Raising a lower bound with T1 and T2 operators, a few at a time: 6 electrons in 5 orbitals of the ethylenechloronium ion with its C2–H6 and C2–H7 bonds stretched to 2.20 Å

The ethylenechloronium ion (C₂H₄Cl⁺, SMILES C1C[Cl+]1, with its heavy atoms numbered from the left), with its C2–H6 and C2–H7 bonds stretched from 1.09 to 2.20 Å. We keep 6 electrons in 5 atom-centred combinations of RHF/6-31G orbitals, and freeze the other 26. They are 1 = pz(C2), 2 = s(H6), 3 = s(H7), 4 = sp(C2), 5 = p(Cl).

Let a_p and b_p remove an up and a down electron from orbital p, and E_pq = a_p†a_q + b_p†b_q. Then H = Σ h_pq E_pq + ½ Σ (pq|rs) (E_pq E_rs − δ_qr E_ps) is defined by these rounded integrals, with h_pq = h_qp and (pq|rs) = (qp|rs) = (rs|pq). Any others are set to zero. That can drop small repulsion integrals, apart from their mean field, which we add to h. With that and the rounding, this H is only a model of the active space. Energies are in millihartree.
h11 = −2364, h22 = −1665, h33 = −1665, h44 = −2631, h55 = −2238, h12 = −32, h13 = 32, h23 = −7, h24 = −57, h25 = −1, h34 = −57, h35 = −1, h45 = 120
(11|11) = 598, (11|22) = 251, (11|33) = 251, (11|44) = 562, (11|55) = 302, (22|22) = 655, (22|33) = 144, (22|44) = 263, (22|55) = 169, (33|33) = 655, (33|44) = 263, (33|55) = 169, (44|44) = 665, (44|55) = 288, (55|55) = 489
(12|12) = 4, (13|13) = 4, (14|14) = 97, (15|15) = 5, (24|24) = 3, (34|34) = 3, (45|45) = 12
(11|12) = −15, (11|13) = 15, (11|24) = −2, (11|34) = −2, (11|45) = −10, (22|12) = −2, (22|13) = 3, (22|14) = 41, (22|15) = −2, (22|23) = 3, (22|24) = −11, (22|25) = −4, (33|12) = −3, (33|13) = 2, (33|14) = −41, (33|15) = 2, (33|23) = 3, (33|34) = −11, (33|35) = −4, (44|12) = −11, (44|13) = 11, (44|24) = −7, (44|34) = −7, (55|12) = −6, (55|13) = 6, (55|45) = −11
(12|14) = 6, (12|24) = 2, (13|14) = 6, (13|34) = −2, (14|15) = −8, (14|24) = −2, (14|34) = 2

E₀ is the lowest energy of this finite-basis H for N↑ = 3 up and N↓ = 3 down electrons. Write u_p = a_p†a_p and d_p = b_p†b_p for the occupations. ⟨H⟩ is linear in the moments, the expectation values of normal-ordered products, which make up the reduced density matrices (RDMs). As H is real, we can take the state to be real, so that a product and its adjoint have the same moment. We also average every state over exchanging up and down, so that ⟨d1⟩ = ⟨u1⟩ and so on. Minimizing ⟨H⟩ over all values of the moments that meet a chosen set of necessary conditions is a semidefinite program, and gives a lower bound (the variational 2-RDM method, or bootstrap).

The N-representability conditions that we impose are:
- Sum rules: ⟨(N↑ − 3)X⟩ = ⟨(N↓ − 3)X⟩ = 0, where X is 1, a_p†a_q or b_p†b_q.
- The square O†O has ⟨O†O⟩ ≥ 0 for every real combination O of the operators in a chosen basis, so that their moment matrix ⟨A†B⟩ is positive semidefinite. It has a block for each way of changing N↑ and N↓, up to exchanging them: a†a (with b†b and 1), a†b, aa, ba, a†a†, a†b†, a and a†. Complete blocks give the P (pair), Q (hole pair) and G (particle–hole) conditions.

For a cubic operator O, the three-body terms cancel in the anticommutator {O†, O} = O†O + OO†, which we take as its square. So ⟨{O†, O}⟩ ≥ 0 is one more condition on the same moments (Erdahl). Cubic operators in the basis get blocks of their own, with entries ⟨{A†, B}⟩. The blocks are a†aa (with b†ba) and b†aa, which if complete give the T2 condition, and aaa and baa, which give T1. As in the T2′ condition, block a†aa can also take linear operators L′ and L″, through ⟨(O + L′)†(O + L′) + (O + L″)(O + L″)†⟩ ≥ 0.

This H is small enough to diagonalize, so we do that first. To make a trial state, we take the main kets of the exact lowest state, and optimize and round their amplitudes. This trial state, which we don't normalize, gives an upper bound. In its kets, pq creates the singlet pair a_p†b_q† + a_q†b_p†, and pp creates a_p†b_p†.
ψ = 500|23 44 55⟩ − 464|12 34 55⟩ − 354|12 44 55⟩ + 354|13 44 55⟩ − 232|14 23 55⟩ − 224|11 44 55⟩ − 183|11 24 55⟩ − 183|11 34 55⟩ − 138|11 23 55⟩ − 135|12 35 44⟩ − 127|22 34 55⟩ − 127|24 33 55⟩ − 105|22 44 55⟩ − 105|33 44 55⟩ − 75|12 33 55⟩ + 75|13 22 55⟩ + 74|14 22 55⟩ − 74|14 33 55⟩ − 68|15 23 44⟩ − 44|11 25 44⟩ − 44|11 35 44⟩ − 39|22 35 44⟩ − 39|25 33 44⟩ − 34|11 22 55⟩ − 34|11 33 55⟩ − 31|22 33 55⟩ + 25|11 23 45⟩ + 22|12 33 45⟩ − 22|13 22 45⟩ + 18|15 22 44⟩ − 18|15 33 44⟩ + 11|11 22 45⟩ + 11|11 33 45⟩ + 11|22 33 45⟩ − 6|11 23 44⟩ − 4|12 33 44⟩ + 4|13 22 44⟩ + 3|14 22 35⟩ − 3|14 25 33⟩
Its energy is U ≈ −9067.654, and its correlation energy, counted from the determinant of its most occupied natural orbitals, is 113. The orbitals hold 0.83, 0.85, 0.85, 1.52 and 1.96 electrons, each rounded separately. By the gap we mean U minus the lower bound, and by a gain or loss a rise or fall of the lower bound. We also use E₀ to judge our progress and decide when to stop.

We start with every linear and quadratic operator in the basis. The bound is then −9070.164.

At each step we look for single operators or small groups that would rule out the current minimizer, and shortlist them, mainly by cheap estimates that use ψ. We try each candidate by solving again, and keep the one that raises the bound most per operator. Those that we show or work through are picked afterwards: the winner, and a sample that favours large gains and violations. Choices are made before rounding, and ties or very near ties are broken arbitrarily. Gains, losses and computed bounds follow from the rounded gaps, so a very small gain or loss shows as zero. Moments, matrix entries, weights and other diagnostics are each rounded from unrounded values, so they can disagree in the last digits, or show as zero when small. Numbers are computed in floating point unless they are called proved. Proved bounds are rounded outwards, and the windows between them come from the printed numbers, as do percentages. By the minimizer we mean the optimal moments, taken near their analytic centre if they aren't unique.

The dual solution is a certificate: it writes ⟨H⟩ as the bound plus nonnegative terms, such as weighted squares. A term's slack is its value in ψ, so the slacks add up to the gap and show where the bound, or ψ, falls short. In a tight certificate, an operator's square can therefore have a large weight only if the operator nearly annihilates ψ. A certificate's split into squares isn't unique, so squares that we quote in different places can come from different splits.

Step 1. The gap is 2.510. We try 7 candidates, and show 4.
Terms with most slack, taking at most one from each block: the square of u3 + d3 + 0.98 u2 + 0.98 d2 + … with weight 44 has 0.7; the square of a1†b4† + a4†b1† − 0.34 a3†b5† − 0.34 a5†b3† + … with weight 38 has 0.23; the square of b2a2 − b3a3 − 0.15 b4a2 − 0.15 b2a4 + … with weight 112 has 0.22.
The off-diagonal moments that lower the minimizer's energy most, relative to ψ, are ⟨a1†b1†b4a4⟩ = −0.075 (−0.063 in ψ; coefficient 194 in ⟨H⟩, counting every term with this moment), ⟨u2a1†a4⟩ = −0.1155 (−0.1131 in ψ; coefficient 156 in ⟨H⟩), ⟨u3a1†a4⟩ = 0.1155 (0.1131 in ψ; coefficient −156 in ⟨H⟩) and ⟨a1†b1†b4a2⟩ = 0.022 (0.028 in ψ; coefficient 24 in ⟨H⟩).
Gains from some candidates: b1†a3a2, b2†a4a3, b3†a4a2, b4†a4a2 and b4†a4a3 → 0.098; b2†a2a1, b2†a3a1, b3†a2a1 and b3†a3a1 → 0.013; b3†a4a2, b4†a2a1, b4†a4a2 and b4†a4a3 → 0.015; b2a2a1, b4a2a1, b3a3a1, b4a3a1 and b1a4a1 → 0.102.
A larger group can help where its members can't. So when progress is slow, we may also add many of a block's operators at once, and repeatedly drop those that the certificate needs least. Of the groups along the way that are small enough for one step (never over 14) and keep over 15% of the gain that the pruning starts with, we take the one that gains most per operator. Blocks that are hardly violated or lack fewer than four operators are left out. A dash means that the operators added gain too little to be worth pruning, or that pruning left no such group. In block a†aa the pruning starts from only 64 of the missing operators.
block | lowest eigenvalue if complete | missing operators | gain from all | group left by pruning | its gain | per operator
a†aa | −0.021 | 185 | 2.442 | – | – | –
b†aa | −0.011 | 50 | 2.300 | b1†a3a1, b1†a3a2, b1†a4a2, b1†a4a3, b1†a5a3, b2†a3a1, b2†a4a3, b2†a5a3, b3†a2a1, b4†a2a1, b4†a3a1, b4†a4a1, b4†a3a2, b5†a3a2 | 1.034 | 0.074
baa | −0.011 | 50 | 2.292 | b1a2a1, b2a2a1, b4a2a1, b1a3a1, b3a3a1, b4a3a1, b1a4a1, b2a4a1, b3a4a1, b1a5a1, b2a3a2, b3a3a2, b3a4a3, b4a4a3 | 1.124 | 0.080
We keep b1a2a1, b2a2a1, b4a2a1, b1a3a1, b3a3a1, b4a3a1, b1a4a1, b2a4a1, b3a4a1, b1a5a1, b2a3a2, b3a3a2, b3a4a3 and b4a4a3.

If a square averages to −v at the minimizer, forcing it up to zero should raise the bound by about kv²/2, where k is its stiffness. A new operator often gains more than that, since it allows other squares too. One extra solve gives the stiffness of every square: 1/k = gᵀ(∇²Φ)⁻¹g, where g is the gradient of that average with respect to the independent moments, and Φ = −μ Σ log det is the interior-point solver's barrier, summed over the blocks and scalar inequalities, at the central path's point with μ = gap/200.

Step 2. The gap is 1.386. We try 27 candidates, and show 6.
Terms with most slack: the square of u2 + d2 − 0.98 u1 − 0.98 d1 + … with weight 41 has 0.33; the square of b3a3a1 + 0.84 b3a4a3 − 0.77 b2a2a1 − 0.61 b1a2a1 + … with weight 52 has 0.14; the square of b3a3 + 0.5 b2a2 − 0.34 b1a1 − 0.09 b4a4 + … with weight 130 has 0.07.
add | lowest eigenvector of the enlarged matrix | eigenvalue −v | eigenvector's square in ψ | k | kv²/2 | gain
b3a2a1 | 0.5 b4a2a1 − 0.4 b3a3a2 + 0.3 b3a3a1 − 0.3 b3a2a1 + … | −0.0022 | 0.0016 | 30000 | 0.073 | 0.103
b2a3a1 | 0.5 b2a3a2 − 0.4 b1a3a1 − 0.4 b4a3a1 + 0.3 b2a3a1 + … | −0.0019 | 0.0014 | 38000 | 0.069 | 0.101
b3a5a1 | 0.6 b4a3a1 − 0.4 b1a4a1 − 0.4 b1a3a1 − 0.1 b3a5a1 + … | −0.0011 | 0.00089 | 110000 | 0.067 | 0.064
b1a3a2 | 0.4 b2a2a1 − 0.4 b3a3a1 − 0.4 b4a2a1 − 0.3 b1a3a2 + … | −0.0037 | 0.0012 | 32000 | 0.22 | 0.246
b3a4a2 | 0.5 b4a3a1 − 0.5 b3a3a1 − 0.4 b4a2a1 + 0.2 b3a4a2 + … | −0.0016 | 0.0020 | 65000 | 0.083 | 0.076
b4a4a2 | 0.6 b1a4a1 + 0.4 b3a3a1 − 0.4 b2a2a1 − 0.2 b4a4a2 + … | −0.0010 | 0.0016 | 110000 | 0.055 | 0.097
We keep b1a3a2, which takes three electrons from pz(C2), s(H6) and s(H7).

Step 3. The gap is 1.140. We try 31 candidates, and show 8.
Slack in each block or other part of the certificate, leaving out any that rounds to zero: a†a 0.42, a†b 0.06, ba 0.17, a†a† 0.03, a†b† 0.19, baa 0.27.
add | eigenvector | −v | in ψ | k | kv²/2 | gain
b2a3a1 | 0.6 b3a3a1 − 0.5 b1a3a1 + 0.3 b2a3a2 + 0.2 b2a3a1 + … | −0.00043 | 0.00073 | 96000 | 0.009 | 0.022
b5a3a1 | 0.4 b3a4a3 − 0.4 b2a3a2 + 0.4 b1a3a1 + 0.2 b5a3a1 + … | −0.0010 | 0.0011 | 120000 | 0.060 | 0.070
b4a4a1, b5a4a1 | 0.5 b3a3a1 + 0.5 b2a2a1 + 0.4 b1a2a1 − 0.3 b1a3a1 + … | −0.0014 | 0.00077 | 96000 | 0.094 | 0.153
b2a5a1 | 0.5 b1a2a1 − 0.4 b3a4a3 − 0.4 b2a4a1 − 0.06 b2a5a1 + … | −0.00027 | 0.00084 | 330000 | 0.012 | 0.016
b2a4a2, b2a5a2, b1a5a3 | 0.6 b2a4a2 − 0.5 b1a4a1 + 0.3 b3a4a3 − 0.3 b4a2a1 + … | −0.0020 | 0.00061 | 69000 | 0.14 | 0.253
b3a4a2 | 0.6 b3a3a1 + 0.6 b1a4a1 − 0.3 b2a2a1 − 0.1 b3a4a2 + … | −0.00049 | 0.00095 | 190000 | 0.023 | 0.039
b5a4a3 | 0.4 b3a4a3 − 0.4 b2a3a2 + 0.4 b1a3a1 − 0.09 b5a4a3 + … | −0.0010 | 0.0011 | 140000 | 0.070 | 0.073
b4a5a3 | 0.5 b4a3a1 − 0.4 b1a4a1 − 0.4 b1a3a1 + 0.1 b4a5a3 + … | −0.0010 | 0.00024 | 110000 | 0.055 | 0.093
We keep b4a5a3, which takes three electrons from s(H7), sp(C2) and p(Cl).

Step 4. The gap is 1.047. We try 31 candidates, and show 7.
add | eigenvector | −v | in ψ | k | kv²/2 | gain
b4a4a1, b5a4a1 | 0.5 b3a3a1 + 0.5 b2a2a1 + 0.4 b1a2a1 + 0.2 b3a4a1 + … | −0.0013 | 0.00066 | 110000 | 0.093 | 0.175
b1a4a2, b2a4a2, b1a5a2 | 0.5 b2a4a2 − 0.5 b1a4a1 + 0.4 b1a4a2 − 0.3 b1a3a1 + … | −0.0022 | 0.00056 | 49000 | 0.12 | 0.205
b2a4a2 | 0.6 b1a4a1 − 0.5 b2a4a2 − 0.3 b3a4a3 + 0.2 b3a4a1 + … | −0.00090 | 0.0011 | 120000 | 0.049 | 0.078
b2a4a2, b4a4a2, b1a5a2 | 0.8 b2a4a2 − 0.4 b1a4a1 − 0.2 b2a2a1 + 0.2 b2a4a1 + … | −0.0018 | 0.00072 | 74000 | 0.12 | 0.228
b4a4a2 | 0.6 b2a2a1 − 0.5 b1a4a1 − 0.5 b3a3a1 + 0.1 b4a4a2 + … | −0.00027 | 0.00049 | 420000 | 0.015 | 0.035
b3a5a3 | 0.8 b3a4a3 − 0.3 b1a4a1 + 0.3 b3a3a1 + 0.2 b3a5a3 + … | −0.00035 | 0.00056 | 340000 | 0.021 | 0.027
b1a5a4 | 0.8 b3a4a3 + 0.5 b3a3a1 − 0.2 b4a3a1 − 0.03 b1a5a4 + … | −0.00017 | 0.00055 | 790000 | 0.011 | 0.018
We keep b4a4a1 and b5a4a1.

Step 5. The gap is 0.872. We try 30 candidates, and show 8.
Terms with most slack: the square of u4 + d4 + 0.97 u1 − 1.32 + … with weight 52 has 0.18; the square of b2a2 − 0.42 b3a3 + 0.17 b4a1 + 0.17 b1a4 + … with weight 170 has 0.09; the square of b3a3a1 + 0.94 b2a2a1 − 0.78 b1a3a1 − 0.76 b1a4a1 + … with weight 72 has 0.08.
add | eigenvector | −v | in ψ | k | kv²/2 | gain
b5a3a2 | 0.5 b2a2a1 − 0.5 b3a4a3 − 0.4 b1a3a1 − 0.05 b5a3a2 + … | −0.00020 | 0.00059 | 680000 | 0.014 | 0.021
b1a4a2 | 0.5 b1a2a1 − 0.4 b3a4a3 + 0.4 b1a4a1 − 0.2 b1a4a2 + … | −0.00036 | 0.00052 | 230000 | 0.015 | 0.031
b2a4a2 | 0.6 b1a4a1 − 0.6 b2a4a2 − 0.3 b3a4a3 + 0.2 b1a3a1 + … | −0.00068 | 0.00077 | 130000 | 0.030 | 0.060
b2a4a2, b4a4a2 | 0.8 b2a4a2 − 0.4 b1a4a1 − 0.2 b1a3a1 − 0.2 b4a4a2 + … | −0.0010 | 0.00087 | 110000 | 0.055 | 0.134
b2a4a2, b4a4a2, b1a5a2 | 0.8 b2a4a2 − 0.3 b1a4a1 − 0.2 b1a3a1 + 0.2 b2a4a1 + … | −0.0018 | 0.00053 | 81000 | 0.13 | 0.227
b2a4a2, b1a5a2 | 0.7 b2a4a2 − 0.5 b1a4a1 − 0.3 b4a2a1 − 0.2 b1a3a1 + … | −0.0013 | 0.00068 | 69000 | 0.058 | 0.102
b3a4a2 | 0.7 b3a3a1 + 0.5 b1a4a1 − 0.3 b2a2a1 − 0.1 b3a4a2 + … | −0.00039 | 0.00056 | 240000 | 0.018 | 0.050
b1a5a3 | 0.8 b3a4a3 − 0.3 b1a2a1 − 0.3 b1a4a1 − 0.08 b1a5a3 + … | −0.00062 | 0.00033 | 500000 | 0.10 | 0.083
We keep b1a5a3, which takes three electrons from pz(C2), s(H7) and p(Cl).

Step 6. The gap is 0.789. We try 30 candidates, and show 6.
add | eigenvector | −v | in ψ | k | kv²/2 | gain
b5a3a1 | 0.6 b3a4a3 + 0.4 b1a3a1 − 0.4 b2a3a2 + 0.1 b5a3a1 + … | −0.00035 | 0.00029 | 590000 | 0.036 | 0.038
b2a5a1 | 0.6 b1a2a1 + 0.6 b2a2a1 − 0.3 b2a4a1 − 0.07 b2a5a1 + … | −0.00013 | 0.00026 | 280000 | 0.002 | 0.006
b4a3a2 | 0.6 b3a3a1 + 0.5 b1a4a1 + 0.5 b4a3a1 − 0.1 b4a3a2 + … | −0.00031 | 0.00058 | 220000 | 0.011 | 0.035
b2a4a2 | 0.7 b2a4a2 − 0.6 b1a4a1 + 0.2 b2a2a1 − 0.2 b1a3a1 + … | −0.00085 | 0.00089 | 82000 | 0.030 | 0.058
b2a4a2, b1a5a2 | 0.7 b2a4a2 − 0.5 b1a4a1 − 0.2 b4a2a1 − 0.2 b1a3a1 + … | −0.0015 | 0.00063 | 78000 | 0.088 | 0.105
b2a4a2, b2a5a2 | 0.7 b2a4a2 − 0.5 b1a4a1 − 0.3 b4a2a1 + 0.2 b2a5a2 + … | −0.0018 | 0.00041 | 66000 | 0.11 | 0.161
We keep b2a4a2 and b2a5a2. To see why b2a4a2 and b2a2a1 go together, note that (b2a4a2)†|11 34 55⟩ = −(b2a2a1)†|13 44 55⟩. These kets have amplitudes −183 and 354 in ψ, so they cancel in the adjoint of b2a4a2 − 0.52 b2a2a1. Its square averages to 0.010 in ψ, against 0.037 for b2a4a2 alone. The new certificate has b2a4a2 in the square of b2a4a2 − 0.97 b3a3a1 − 0.8 b3a4a3 − 0.43 b2a2a1 + …, with weight 97, and its cross terms with b2a4a2 supply 83 of the coefficient 156 of ⟨u2a1†a4⟩ in ⟨H⟩.

Step 7. The gap is 0.628. We try 29 candidates, and show 7.
Terms with most slack: the square of u4 + d4 + 0.92 u1 − 1.05 + … with weight 40 has 0.13; the square of b2a2a1 − 0.5 b1a4a1 + 0.47 b1a2a1 + 0.42 b3a3a1 + … with weight 121 has 0.07.
add | eigenvector | −v | in ψ | k | kv²/2 | gain
b2a3a1 | 0.5 b2a4a2 + 0.5 b1a3a1 − 0.4 b2a3a2 − 0.3 b2a3a1 + … | −0.00047 | 0.00034 | 61000 | 0.007 | 0.021
b2a3a1, b2a4a3 | 0.5 b2a3a2 + 0.5 b2a3a1 + 0.3 b2a2a1 − 0.3 b1a3a1 + … | −0.00092 | 0.00037 | 40000 | 0.017 | 0.050
b5a3a2 | 0.5 b3a4a3 − 0.5 b2a4a2 + 0.4 b4a2a1 + 0.06 b5a3a2 + … | −0.00027 | 0.00034 | 940000 | 0.034 | 0.031
b1a4a2 | 0.5 b2a4a2 − 0.5 b2a2a1 − 0.4 b1a4a1 + 0.2 b1a4a2 + … | −0.00015 | 0.00018 | 340000 | 0.004 | 0.015
b4a4a2 | 0.7 b2a2a1 − 0.5 b2a4a2 − 0.2 b4a2a1 + 0.2 b4a4a2 + … | −0.00036 | 0.00027 | 330000 | 0.021 | 0.042
b5a5a2 | 0.7 b2a4a2 − 0.4 b4a2a1 + 0.3 b3a3a2 − 0.017 b5a5a2 + … | −0.00011 | 0.00035 | 2300000 | 0.014 | 0.014
b1a5a4 | 0.5 b3a3a1 + 0.4 b2a2a1 − 0.4 b1a3a1 + 0.06 b1a5a4 + … | −0.00022 | 0.00024 | 990000 | 0.024 | 0.034
We keep b4a4a2, which takes three electrons from s(H6) and sp(C2).

Step 8. The gap is 0.586. We try 29 candidates, and show 6.
add | eigenvector | −v | in ψ | k | kv²/2 | gain
b5a2a1 | 0.6 b2a4a2 − 0.5 b4a2a1 − 0.3 b3a4a3 − 0.1 b5a2a1 + … | −0.00042 | 0.00035 | 370000 | 0.033 | 0.045
b2a3a1 | 0.5 b1a3a1 − 0.5 b3a3a1 − 0.4 b2a3a2 − 0.3 b2a3a1 + … | −0.00033 | 0.00040 | 68000 | 0.004 | 0.010
b3a5a1 | 0.5 b1a3a1 − 0.4 b3a3a1 − 0.4 b4a3a1 + 0.09 b3a5a1 + … | −0.00021 | 0.00021 | 620000 | 0.014 | 0.017
b4a5a2 | 0.7 b4a2a1 + 0.3 b3a3a1 − 0.3 b4a4a2 − 0.1 b4a5a2 + … | −0.00070 | 0.00013 | 170000 | 0.042 | 0.048
b1a4a3, b2a4a3 | 0.5 b1a4a3 + 0.5 b1a4a1 − 0.3 b2a4a1 − 0.3 b2a2a1 + … | −0.00058 | 0.00037 | 60000 | 0.010 | 0.031
b3a5a4 | 0.5 b4a3a1 − 0.4 b3a4a3 − 0.4 b1a3a1 − 0.04 b3a5a4 + … | −0.00017 | 0.00017 | 540000 | 0.008 | 0.012
We keep b4a5a2, which takes three electrons from s(H6), sp(C2) and p(Cl).

Step 9. The gap is 0.538. We try 30 candidates, and show 8.
Slack by part: a†a 0.18, a†b 0.03, ba 0.06, a†a† 0.02, a†b† 0.09, baa 0.16.
add | eigenvector | −v | in ψ | k | kv²/2 | gain
b5a2a1 | 0.7 b2a4a2 − 0.3 b3a4a3 + 0.3 b3a3a2 − 0.2 b5a2a1 + … | −0.00048 | 0.00027 | 320000 | 0.037 | 0.039
b2a3a1, b4a5a1 | 0.4 b2a2a1 − 0.4 b2a3a1 − 0.4 b4a4a1 − 0.4 b2a3a2 + … | −0.00058 | 0.00037 | 56000 | 0.009 | 0.023
b5a3a1 | 0.6 b3a4a3 − 0.4 b2a4a2 − 0.3 b2a3a2 + 0.2 b5a3a1 + … | −0.00039 | 0.00026 | 390000 | 0.030 | 0.032
b2a5a1 | 0.4 b3a3a1 − 0.4 b1a2a1 − 0.4 b4a2a1 + 0.07 b2a5a1 + … | −0.00011 | 0.00011 | 750000 | 0.005 | 0.010
b3a4a2 | 0.5 b3a3a1 + 0.4 b2a4a2 + 0.3 b1a4a1 − 0.1 b3a4a2 + … | −0.00019 | 0.00040 | 330000 | 0.006 | 0.015
b5a5a3 | 0.4 b1a3a1 − 0.4 b2a4a2 − 0.4 b2a2a1 − 0.011 b5a5a3 + … | −0.000051 | 0.00038 | 2200000 | 0.003 | 0.008
b1a5a4 | 0.4 b3a3a1 − 0.4 b4a3a1 − 0.4 b1a3a1 + 0.06 b1a5a4 + … | −0.00013 | 0.00030 | 720000 | 0.006 | 0.012
b3a5a4 | 0.5 b4a3a1 − 0.5 b3a4a3 − 0.4 b2a2a1 − 0.03 b3a5a4 + … | −0.000091 | 0.00012 | 720000 | 0.003 | 0.010
We keep b5a2a1, which takes three electrons from pz(C2), s(H6) and p(Cl). The new certificate has b5a2a1 in the square of b2a4a2 − 0.65 b3a4a3 − 0.34 b1a3a1 − 0.17 b5a2a1 + …, with weight 72.

Step 10. The gap is 0.499. We try 29 candidates, and show 7.
Gains from some candidates: b3a2a1 and b4a3a2 → 0.015; b2a3a1 → 0.010; b2a3a1 and b4a5a1 → 0.022; b5a3a1, b1a4a3 and b2a4a3 → 0.045; b5a5a1 → 0.008; b2a4a3 → 0.015; b3a5a3 → 0.007.
We again add many operators at once and prune them. In block a†aa the pruning starts from only 64 of the missing operators.
block | lowest eigenvalue if complete | missing operators | gain from all | group left by pruning | its gain | per operator
a†aa | −0.0024 | 185 | 0.441 | – | – | –
b†aa | −0.0013 | 50 | 0.295 | – | – | –
baa | −0.0012 | 26 | 0.281 | b3a2a1, b1a5a4, b2a5a4, b3a5a4 | 0.077 | 0.019
We keep b3a2a1, b1a5a4, b2a5a4 and b3a5a4.

In tables, O combines the new operators, and perhaps some already in the basis, so that its square has a negative average at the minimizer.

Steps 11 to 20, showing only what we keep:
step | gap | add | O | ⟨{O†, O}⟩ | in ψ | gain
11 | 0.422 | b2a5a1 | (no short one found with round coefficients and a sizeable violation) | – | – | 0.024
12 | 0.398 | b1a4a3 | (no short one found with round coefficients and a sizeable violation) | – | – | 0.023
13 | 0.375 | b5a4a3 | (no short one found with round coefficients and a sizeable violation) | – | – | 0.022
14 | 0.353 | b1a4a2 | (no short one found with round coefficients and a sizeable violation) | – | – | 0.016
15 | 0.337 | b2a3a1 | (no short one found with round coefficients and a sizeable violation) | – | – | 0.028
16 | 0.309 | b5a5a3 | (no short one found with round coefficients and a sizeable violation) | – | – | 0.010
17 | 0.299 | b4a5a1 | (no short one found with round coefficients and a sizeable violation) | – | – | 0.009
18 | 0.290 | b1a5a2 | (no short one found with round coefficients and a sizeable violation) | – | – | 0.008
19 | 0.282 | b5a4a2 | (no short one found with round coefficients and a sizeable violation) | – | – | 0.007
20 | 0.275 | b5a5a1 | (no short one found with round coefficients and a sizeable violation) | – | – | 0.006

Step 21. The gap is 0.269. We try 19 candidates, and show 4.
Terms with most slack: the square of u4 + d4 + 0.86 u1 + 0.86 d1 + … with weight 21 has 0.08; the square of b1a4a1 − 0.51 b2a2a1 + 0.45 b3a3a1 − 0.36 b3a4a3 + … with weight 236 has 0.028.
Gains from some candidates: b3a4a2 and b3a5a2 → 0.006; b3a5a3 → 0.005; b4a5a4 → 0.005; b5a5a4 → 0.001.
We again add many operators at once and prune them. In block a†aa the pruning starts from only 64 of the missing operators.
block | lowest eigenvalue if complete | missing operators | gain from all | group left by pruning | its gain | per operator
a†aa | −0.00087 | 185 | 0.220 | – | – | –
b†aa | −0.00027 | 50 | 0.085 | – | – | –
baa | −0.00026 | 12 | 0.051 | b3a5a1, b3a5a3, b4a5a4, b5a5a4 | 0.023 | 0.0058
We keep b3a5a1, b3a5a3, b4a5a4 and b5a5a4.

Step 22, showing only what we keep:
step | gap | add | O | ⟨{O†, O}⟩ | in ψ | gain
22 | 0.246 | b5a5a2 | (no short one found with round coefficients and a sizeable violation) | – | – | 0.004

Step 23. The gap is 0.242. We try 14 candidates, and show 5.
Gains from some candidates: b5a3a1 → 0.002; b4a3a2 → 0.003; b3a4a2 and b3a5a2 → 0.006; b3a5a2 → 0.002; b2a4a3 and b2a5a3 → 0.006.
We again add many operators at once and prune them. In block a†aa the pruning starts from only 64 of the missing operators.
block | lowest eigenvalue if complete | missing operators | gain from all | group left by pruning | its gain | per operator
a†aa | −0.00065 | 185 | 0.198 | – | – | –
b†aa | −0.00023 | 50 | 0.069 | – | – | –
baa | −0.00021 | 7 | 0.024 | b4a3a2, b5a3a2, b3a4a2, b3a5a2, b2a4a3, b2a5a3 | 0.021 | 0.0035
We keep b4a3a2, b5a3a2, b3a4a2, b3a5a2, b2a4a3 and b2a5a3.

At steps 17 and 22 we also tried adding many operators at once and pruning them, but got no better small group. With 49 operators added, the bound is −9067.875 and the gap is 0.221. We stop here to keep the program small.

To judge what completing one block would gain, we can add up kv²/2 over the negative eigenvectors that it would have at the last minimizer:
block | lowest eigenvalue | Σ kv²/2 | gain
a†aa | −0.00067 | 0.15 | 0.178
b†aa | −0.00014 | 0.025 | 0.053
aaa | 0 | 0 | 0.000
baa | −0.000028 | 0.001 | 0.003
Completing every cubic block would leave a gap of 0.038.

To see which of the first 18 choices still matter, we take each out of the final basis in turn:
operators | gain when added | loss if removed now
b1a2a1, b2a2a1, b4a2a1, b1a3a1, b3a3a1, b4a3a1, b1a4a1, b2a4a1, b3a4a1, b1a5a1, b2a3a2, b3a3a2, b3a4a3, b4a4a3 | 1.124 | 2.008
b1a3a2 | 0.246 | 0.009
b4a5a3 | 0.093 | 0.008
b4a4a1, b5a4a1 | 0.175 | 0.048
b1a5a3 | 0.083 | 0.009
b2a4a2, b2a5a2 | 0.161 | 0.093
b4a4a2 | 0.042 | 0.023
b4a5a2 | 0.048 | 0.006
b5a2a1 | 0.039 | 0.002
b3a2a1, b1a5a4, b2a5a4, b3a5a4 | 0.077 | 0.044
b2a5a1 | 0.024 | 0.008
b1a4a3 | 0.023 | 0.012
b5a4a3 | 0.022 | 0.015
b1a4a2 | 0.016 | 0.012
b2a3a1 | 0.028 | 0.009
b5a5a3 | 0.010 | 0.006
b4a5a1 | 0.009 | 0.007
b1a5a2 | 0.008 | 0.009

The sum-of-squares certificate for the conditions that we chose, rounded to rational numbers and verified in exact arithmetic, proves E₀ ≥ −9067.875. These are some of its main squares:
weight | operator | slack
263 | b1a4a1 − 0.54 b2a2a1 + 0.54 b3a3a1 − 0.29 b3a4a3 + … | 0.025
160 | b2a4a2 − 0.82 b2a2a1 − 0.63 b3a4a3 − 0.52 b3a3a1 + … | 0.008
123 | b3a5a3 + 0.9 b2a5a2 + 0.55 b1a5a1 − 0.39 b3a4a3 + … | 0.016
78 | b3a3a1 + 0.93 b3a4a3 − 0.47 b1a2a1 + 0.33 b4a2a1 + … | 0.005
36 | b2a3a2 + 0.61 b3a3a2 + 0.56 b2a5a2 + 0.48 b1a4a3 + … | 0.005
17 | b3a3a2 − 0.6 b3a4a1 + 0.59 b3a2a1 − 0.52 b1a3a1 + … | 0.003
Note that (b3a4a3)†|11 24 55⟩ = −(b3a3a1)†|12 44 55⟩. These kets have amplitudes −183 and −354 in ψ, so they cancel in the adjoint of b3a4a3 + 0.52 b3a3a1. Its square averages to 0.010 in ψ, against 0.037 for b3a4a3 alone.
Note that (b3a3a2)†|11 44 55⟩ = (b3a4a1)†|12 34 55⟩. These kets have amplitudes −224 and −464 in ψ, so they cancel in the adjoint of b3a3a2 − 0.48 b3a4a1. Its square averages to 0.074 in ψ, against 0.11 for b3a3a2 alone.

With the trial state, we have proved −9067.875 ≤ E₀ ≤ −9067.653, a window of 0.222, or 0.20% of ψ's correlation energy. Our earlier diagonalization gave E₀ ≈ −9067.686, so the lower bound is off by 0.189 and the upper by 0.033.